Three polarized electrons on a sphere around a monopole

Three polarized electrons move on a continuous sphere of radius R = 5 bohr, pierced evenly by seven flux quanta (all Landau levels, no Zeeman term). In units of R and ħ²/mR², and with kinetic momenta π, H = Σ½πᵢ² + ΣV over three pairs, with V = 5/r along the chord r. E is the lowest level with L = 3/2.

Bounds are rounded outwards (lower ones down, upper ones up). Gaps come from the printed numbers.

Shells l = 7/2, 9/2, 11/2, 13/2, … have energies 1.75, 6.25, 11.75, 18.25, … This symmetry first occurs in the configuration (7/2)³, and has 1, 2, 2, 2, 1, 4, 1, … multiplets at kinetic energies 5.25, 9.75, 14.25, 15.25, 18.75, 19.75, 21.75, … So r ≤ 2 gives E ≥ 5.25 + 3 × 2.5 = 12.75.

In Legendre polynomials 1/r = ΣPₖ and r = 4/3 − (4/5)P₁ − (4/21)P₂ − (4/45)P₃ − (4/77)P₄ − … By exchange symmetry and angular momentum J, that state and the first of some other symmetries have these numbers of pairs.
pair | J | ⟨1/r⟩ = ⟨P₀⟩ + ⟨P₁⟩ + … | ⟨r⟩ | L = 3/2 | L = 5/2 | L = 7/2 | L = 9/2
(7/2)², antisymmetric | 0 | 1 − 7/9 + 7/15 − 7/33 + 7/99 + … = 8/15 | 32/17 | 0 | 0 | 3/4 | 0
(7/2)², antisymmetric | 2 | 1 − 17/27 + 49/225 − 1/99 − 7/297 + … ≈ 0.56218 | 1.7974 | 9/14 | 11/6 | 5/12 | 13/42
(7/2)², antisymmetric | 4 | 1 − 23/81 − 7/45 + 101/1089 + 7/891 + … ≈ 0.65303 | 1.5817 | 33/14 | 2/11 | 3/4 | 150/77
(7/2)², antisymmetric | 6 | 1 + 7/27 − 7/45 − 119/1089 − 7/297 + … ≈ 0.96878 | 1.1666 | 0 | 65/66 | 13/12 | 49/66
For L = 3/2, first order is 5.25 + 5 × (0.3614 + 1.5393), so E ≤ 14.754. Bazley's V ≥ Π(ΠV⁻¹Π)⁻¹Π, with Π projecting on this configuration, puts 1/⟨r⟩ for ⟨1/r⟩, giving 5.25 + 5 × (0.3577 + 1.4903) ≈ 14.490, but the untouched levels start at 9.75, so only that much is proved.

Projecting V + c on all products under a kinetic cut leaves the others above cut − 3c. For example 1/(V + 11.8) ≈ 0.0621 − 0.0128P₁ − 0.00850P₂ − 0.00608P₃ − … Against Rayleigh–Ritz there, relative to the Coulomb shift 9.44:
cut | multiplets | c | lower | upper | gap | time
14.25 | 3 | 0 | 14.250 | 14.727 | 5.1% | 20 ms
18.75 | 7 | 1.3 | 14.685 | 14.698 | 0.14% | 60 ms
25.25 | 15 | 3.5 | 14.6900 | 14.6931 | 0.033% | 0.15 s
35.25 | 33 | 6.8 | 14.69163 | 14.69207 | 0.0047% | 0.66 s
50.25 | 68 | 11.8 | 14.691857 | 14.691956 | 0.0010% | 2.1 s
At the last cut c = 0 would give 14.691693. Altogether 14.691857 ≤ E ≤ 14.691956. In the trial state's main configurations, the projected (and trial) state has weight 0.992 (0.992) in (7/2)³, 0.005 (0.005) in (7/2)²(9/2) and 0.003 (0.003) in (7/2)(9/2)², and its pairs average P₁ ≈ −0.376 (−0.376), P₂ ≈ −0.077 (−0.077) and P₃ ≈ 0.092 (0.092).

The same method encloses those other symmetries' lowest levels.
symmetry | first in | first order | lowest level | against E
L = 5/2 | (7/2)³ | 5.25 + 5 × (1.0307 + 0.1187 + 0.9541) ≈ 15.768 | [15.3680, 15.3708] | 0.676044 to 0.678943 above
L = 7/2 | (7/2)³ | 5.25 + 5 × (0.4000 + 0.2342 + 0.4898 + 1.0495) ≈ 16.118 | [15.6779, 15.6813] | 0.985944 to 0.989443 above
L = 9/2 | (7/2)³ | 5.25 + 5 × (0.1740 + 1.2721 + 0.7192) ≈ 16.077 | [15.6520, 15.6540] | 0.960044 to 0.962143 above